Delsarte–Yudin bounds for 32 particles on the sphere S² with the soft-core repulsion 1/(1 + (r/0.6)⁶)

N = 32 classical particles lie on the unit sphere in ℝ³, and r is the chord between two. The energy E sums 1/(1 + (r/0.6)⁶) over all 496 pairs, and E₀ is its minimum. Particles may coincide.

Bounds are rounded outwards (lower ones down, upper ones up). Gaps and the slack on the trial come from the printed bounds, and shares of the slack are rounded so that they add up.

Write 1/(1 + (r/0.6)⁶) as f(t), with t = x·y = 1 − r²/2. The zonal polynomials of S² are P₁ = t, P₂ = (3t² − 1)/2, P₃ = (5t³ − 3t)/2, P₄ = (35t⁴ − 30t² + 3)/8, P₅ = (63t⁵ − 70t³ + 15t)/8, … By the addition theorem, each structure factor S_k = 1 + (1/16) Σ_pairs P_k(t) is a sum of squares. For h = Σ c_k P_k,
E = 512 c₀ − 16 h(1) + Σ_pairs (f − h) + 16 Σ_(k≥1) c_k S_k,
so E₀ ≥ 512 c₀ − 16 h(1) if h ≤ f and c₁, c₂, … ≥ 0. Numerically f = 0.108 + 0.271 P₁ + 0.323 P₂ + 0.275 P₃ + 0.173 P₄ + 0.0634 P₅ − 0.0204 P₆ − 0.0653 P₇ − 0.0744 P₈ + … The negative P₆ term rules out h = f.

Linear programs find h, and interval arithmetic proves h ≤ f. The dual optimum (uncertified) gives a particle w partners at each contact point t, and its first negative S_k shows the least degree worth trying next.
degree | t (w) with w ≥ 0.01 | f(t) | lower bound | next S_k ≤ −0.002 (k ≤ 30) | seconds
1 | −0.032 (31) | 0.005 | 2.6 | S₂ = −14 | 0.03
2 | −1 (7.7), 0.289 (23.3) | 0.001, 0.016 | 6.0 | S₃ = −15 | 0.03
3 | −0.593 (15.4), 0.522 (15.6) | 0.001, 0.051 | 12.9 | S₄ = −10 | 0.03
4 | −1 (3.4), −0.319 (15.7), 0.627 (11.9) | 0.001, 0.003, 0.101 | 19.80 | S₅ = −10 | 0.03
5 | −0.792 (8.2), −0.075 (13.3), 0.669 (9.2), 1 (0.32) | 0.001, 0.005, 0.139, 1 | 26.73 | S₆ = −5.7 | 0.04
7 | −1 (1.5), −0.676 (8.3), −0.035 (11.4), 0.636 (9.1), 1 (0.7) | 0.001, 0.001, 0.005, 0.108, 1 | 28.06 | S₉ = −1.8 | 0.04
9 | −0.979 (1.8), −0.659 (8.2), −0.026 (11.3), 0.639 (9), 1 (0.69) | 0.001, 0.001, 0.005, 0.11, 1 | 28.08 | S₁₀ = −2.7 | 0.04
12 | −1 (1.1), …, −0.166 (5.3), 0.058 (6.8), 0.643 (8.8), 1 (0.68) | 0.001, …, 0.004, 0.007, 0.114, 1 | 28.20 | S₁₉ = −0.53 | 0.04
30 | −0.996 (1.2), …, −0.156 (5.4), 0.062 (6.6), 0.643 (8.8), 1 (0.68) | 0.001, …, 0.004, 0.007, 0.114, 1 | 28.20 | – | 0.09

The best of 300 descents puts the particles on 18 sites, to within r = 0.02: 14 sites holding 2 and 4 sites holding 1. Between sites t runs from −1 to 0.737. Its S_k start 0.013, 0.022, 0.025, 0.065, 0.088, 0.48, 7.1, 3.4. Its verified energy gives 28.20 ≤ E₀ ≤ 29.42. Random positions average 53.80, so the correlation energy (the amount that the upper bound saves) is 24.38. Relative to the correlation energy, the gap is 110% at degree 1, 96% at 2, 68% at 3, 39% at 4, 11% at 5, 5.6% at 7, 5.5% at 9, 5.0% at 12 and 5.0% at 30.

A short certificate is exactly
h = 0.08592 + 0.2153 P₁ + 0.2552 P₂ + 0.2178 P₃ + 0.1411 P₄ + 0.0665 P₅ + 0.0181 P₆,
with h ≤ f proved on 23 subintervals. It has h(1) = 0.99992 against f(1) = 1, so E₀ ≥ 27.99. Its slack on the trial is 1.43. From unrounded values, the S_k supply 42.2% of that, including S₁ (3.0%), S₂ (6.4%), S₃ (6.2%), S₄ (10.3%), S₅ (6.5%) and S₆ (9.8%). The table shares out the rest, assigning the trial's pairs to the nearest local minimum of f − h.
t | P₁, P₂, P₃, P₄, P₅, P₆ | f | h | pairs | share of slack
−1 | −1, 1, −1, 1, −1, 1 | 0.00073 | 0.00072 | 49 | 4.3%
−0.675 | −0.675, 0.183, 0.244, −0.425, 0.322, −0.044 | 0.00124 | 0.00106 | 100 | 5.9%
−0.035 | −0.035, −0.498, 0.052, 0.37, −0.065, −0.304 | 0.00523 | 0.00508 | 176 | 11.2%
0.636 | 0.636, 0.107, −0.311, −0.426, −0.239, 0.076 | 0.10788 | 0.10776 | 157 | 36.3%
1 | 1, 1, 1, 1, 1, 1 | 1.00000 | 0.99992 | 14 | 0.1%

The same h gives E₀ ≥ 0.04296N² − 0.49996N for every N.
N | lower | trial's sites × occupancy | upper
30 | 23.66 | 12×2 + 6×1 | 25.34
31 | 25.78 | 13×2 + 5×1 | 27.35
32 | 27.99 | 14×2 + 4×1 | 29.42
33 | 30.28 | 15×2 + 3×1 | 31.69
34 | 32.66 | 16×2 + 2×1 | 33.90

Must particles come close? If all pairs have r ≥ r₀, h ≤ f is only needed there, and degree 30 gives E ≥ 28.28 for r₀ = 0.05, E ≥ 28.52 for r₀ = 0.1 and E ≥ 29.66 for r₀ = 0.2. The last exceeds the upper bound, so every ground state has a pair with r < 0.2.